The curvature of the energy in N for hard-core bosons on a sawtooth ring of four triangles

The bonds ⟨ij⟩ are 1–2, 1–3, 1–7, 1–8, 2–3, 3–4, 3–5, 4–5, 5–6, 5–7, 6–7, 7–8. N bosons, at most one to a site, have H = Σ [V nᵢnⱼ − t(bᵢ†bⱼ + bⱼ†bᵢ)]. With E(N) the lowest eigenvalue, is G = E(N + 1) + E(N − 1) − 2E(N) positive?
  (a) N = 6; t = 1 on 1–3, 1–7, 3–5, 5–7 and 2 elsewhere; V = 6
  (b) N = 6; t = 1; V = −1

Bounds are rounded outwards (lower ones down, upper ones up). Percentages come from the rounded numbers as printed.

(a) Take N = 5. No off-diagonal element is positive, so by Perron–Frobenius some ground state is nonnegative and has every symmetry. Up to the site permutations (1 3 5 7)(2 4 6 8) and (1 3)(4 8)(5 7), the amplitudes (with their weights) are ψ₁ on 11111000 (4), ψ₂ on 11110100 (8), ψ₃ on 11110010 (8), ψ₄ on 11110001 (4), ψ₅ on 11101100 (8), ψ₆ on 11101010 (4), ψ₇ on 11011100 (8), ψ₈ on 11011010 (4), ψ₉ on 11010110 (4), ψ₁₀ on 11010101 (4). The weight w counts the configurations that share an amplitude. H is symmetric for the squared norm Σ wψ², and ⟨H⟩ = Σ wψ(Hψ)/Σ wψ². On the amplitudes, H acts as
  (Hψ)₁ = 36ψ₁ − 4ψ₂ − 2ψ₃
  (Hψ)₂ = −2ψ₁ + 24ψ₂ − 2ψ₃ − 2ψ₅ − 2ψ₇ − 2ψ₁₀
  (Hψ)₃ = −ψ₁ − 2ψ₂ + 30ψ₃ − 2ψ₄ − 2ψ₆ − 2ψ₇ − ψ₈
  (Hψ)₄ = −4ψ₃ + 30ψ₄ − 2ψ₇
  (Hψ)₅ = −2ψ₂ + 28ψ₅ − 2ψ₆ − 2ψ₇ − 2ψ₉
  (Hψ)₆ = −4ψ₃ − 4ψ₅ + 36ψ₆ − 4ψ₈
  (Hψ)₇ = −2ψ₂ − 2ψ₃ − ψ₄ − 2ψ₅ + 18ψ₇ − 2ψ₈ − ψ₉ − 2ψ₁₀
  (Hψ)₈ = −2ψ₃ − 4ψ₆ − 4ψ₇ + 24ψ₈ − 4ψ₉
  (Hψ)₉ = −4ψ₅ − 2ψ₇ − 4ψ₈ + 18ψ₉ − 4ψ₁₀
  (Hψ)₁₀ = −4ψ₂ − 4ψ₇ − 4ψ₉ + 10ψ₁₀
For any positive ψ, the lowest level is a weighted average of the entry-by-entry ratios Hψ/ψ, as the overlap of ψ with that nonnegative ground state shows. So the least ratio is a lower bound (Barta), while ⟨H⟩ is an upper bound. ψ = (1, 5, 2, 2, 3, 2, 9, 6, 14, 28) gives Hψ = (12, 34, 17, 34, 24, 28, 58, 40, 86, 168), with ratios of about 12, 6.8, 8.5, 17, 8, 14, 6.44, 6.67, 6.14, 6. The least gives E(5) ≥ 6, and ⟨H⟩ = (48 + 1360 + 272 + 272 + 576 + 224 + 4176 + 960 + 4816 + 18816)/(4 + 200 + 32 + 16 + 72 + 16 + 648 + 144 + 784 + 3136) = 7880/1263 ≤ 6.2392.

Take N = 6. The amplitudes (with their weights) are ψ₁ on 11111100 (8), ψ₂ on 11111010 (4), ψ₃ on 11110110 (8), ψ₄ on 11110101 (4), ψ₅ on 11101110 (2), ψ₆ on 11011101 (2). Now
  (Hψ)₁ = 41ψ₁ − 2ψ₂ − ψ₃ − 2ψ₄
  (Hψ)₂ = −4ψ₁ + 48ψ₂ − 4ψ₃
  (Hψ)₃ = −ψ₁ − 2ψ₂ + 35ψ₃ − 2ψ₄ − 2ψ₅ − 2ψ₆
  (Hψ)₄ = −4ψ₁ − 4ψ₃ + 30ψ₄ − 2ψ₆
  (Hψ)₅ = −8ψ₃ + 48ψ₅
  (Hψ)₆ = −8ψ₃ − 4ψ₄ + 24ψ₆
ψ = (2, 2, 7, 11, 3, 32) gives Hψ = (49, 60, 147, 230, 88, 668), with ratios of about 24.5, 30, 21, 20.91, 29.33, 20.875. The least gives E(6) ≥ 167/8 = 20.875, and ⟨H⟩ = (784 + 480 + 8232 + 10120 + 528 + 42752)/(32 + 16 + 392 + 484 + 18 + 2048) ≤ 21.0355.

Take N = 7. The amplitudes (with their weights) are ψ₁ on 11111110 (4), ψ₂ on 11111101 (4). Now
  (Hψ)₁ = 60ψ₁ − 4ψ₂
  (Hψ)₂ = −4ψ₁ + 46ψ₂
ψ = (4, 15) gives Hψ = (180, 674), with ratios of about 45, 44.93. The least gives E(7) ≥ 674/15 ≥ 44.9333, and ⟨H⟩ = (2880 + 40440)/(64 + 900) ≤ 44.9378.

Hence G ≥ 44.9333 + 6 − 2·21.0355 = 8.8623 and G ≤ 44.9378 + 6.2392 − 2·20.875 = 9.427, a range of 6.2% of the uncertified numerical value 9.155. So G > 0, and at any chemical potential μ strictly between 15.0355 and 23.8978, E − μN is lower at N = 6 than at 5 or 7.

(b) Take N = 5. Up to the site permutations (1 3 5 7)(2 4 6 8) and (1 3)(4 8)(5 7), the amplitudes (with their weights) are ψ₁ on 11111000 (4), ψ₂ on 11110100 (8), ψ₃ on 11110010 (8), ψ₄ on 11110001 (4), ψ₅ on 11101100 (8), ψ₆ on 11101010 (4), ψ₇ on 11011100 (8), ψ₈ on 11011010 (4), ψ₉ on 11010110 (4), ψ₁₀ on 11010101 (4). Now
  (Hψ)₁ = −6ψ₁ − 2ψ₂ − 2ψ₃
  (Hψ)₂ = −ψ₁ − 4ψ₂ − ψ₃ − ψ₅ − 2ψ₇ − ψ₁₀
  (Hψ)₃ = −ψ₁ − ψ₂ − 5ψ₃ − ψ₄ − ψ₆ − ψ₇ − ψ₈
  (Hψ)₄ = −2ψ₃ − 5ψ₄ − 2ψ₇
  (Hψ)₅ = −ψ₂ − 7ψ₅ − ψ₆ − ψ₇ − ψ₉
  (Hψ)₆ = −2ψ₃ − 2ψ₅ − 6ψ₆ − 2ψ₈
  (Hψ)₇ = −2ψ₂ − ψ₃ − ψ₄ − ψ₅ − 3ψ₇ − ψ₈ − ψ₉ − ψ₁₀
  (Hψ)₈ = −2ψ₃ − 2ψ₆ − 2ψ₇ − 4ψ₈ − 2ψ₉
  (Hψ)₉ = −2ψ₅ − 2ψ₇ − 2ψ₈ − 3ψ₉ − 2ψ₁₀
  (Hψ)₁₀ = −2ψ₂ − 2ψ₇ − 2ψ₉ − 4ψ₁₀
ψ = (22, 24, 29, 20, 32, 40, 28, 37, 31, 24) gives Hψ = (−238, −259, −316, −214, −347, −436, −305, −404, −335, −262), with ratios of about −10.82, −10.79, −10.90, −10.7, −10.84, −10.9, −10.89, −10.92, −10.81, −10.92. The least gives E(5) ≥ −404/37 ≥ −10.9190, and ⟨H⟩ = (−20944 − 49728 − 73312 − 17120 − 88832 − 69760 − 68320 − 59792 − 41540 − 25152)/(1936 + 4608 + 6728 + 1600 + 8192 + 6400 + 6272 + 5476 + 3844 + 2304) ≤ −10.8635.

Take N = 6. The amplitudes (with their weights) are ψ₁ on 11111100 (8), ψ₂ on 11111010 (4), ψ₃ on 11110110 (8), ψ₄ on 11110101 (4), ψ₅ on 11101110 (2), ψ₆ on 11011101 (2). Now
  (Hψ)₁ = −8ψ₁ − ψ₂ − ψ₃ − ψ₄
  (Hψ)₂ = −2ψ₁ − 8ψ₂ − 2ψ₃
  (Hψ)₃ = −ψ₁ − ψ₂ − 7ψ₃ − ψ₄ − ψ₅ − ψ₆
  (Hψ)₄ = −2ψ₁ − 2ψ₃ − 5ψ₄ − 2ψ₆
  (Hψ)₅ = −4ψ₃ − 8ψ₅
  (Hψ)₆ = −4ψ₃ − 4ψ₄ − 4ψ₆
ψ = (26, 33, 34, 28, 38, 33) gives Hψ = (−303, −384, −396, −326, −440, −380), with ratios of about −11.65, −11.64, −11.65, −11.64, −11.58, −11.52. The least gives E(6) ≥ −303/26 ≥ −11.6539, and ⟨H⟩ = (−63024 − 50688 − 107712 − 36512 − 33440 − 25080)/(5408 + 4356 + 9248 + 3136 + 2888 + 2178) ≤ −11.6284.

Take N = 7. The amplitudes (with their weights) are ψ₁ on 11111110 (4), ψ₂ on 11111101 (4). Now
  (Hψ)₁ = −10ψ₁ − 2ψ₂
  (Hψ)₂ = −2ψ₁ − 10ψ₂
ψ = (1, 1) gives Hψ = (−12, −12), and the ratios are all equal, so E(7) = −12.

Hence G ≥ −12 − 10.919 − 2·(−11.6284) = 0.3378 and G ≤ −12 − 10.8635 − 2·(−11.6539) = 0.4443, a range of 27% of the numerical value 0.393. So G > 0, and at any chemical potential μ strictly between −0.7094 and −0.3716, E − μN is lower at N = 6 than at 5 or 7.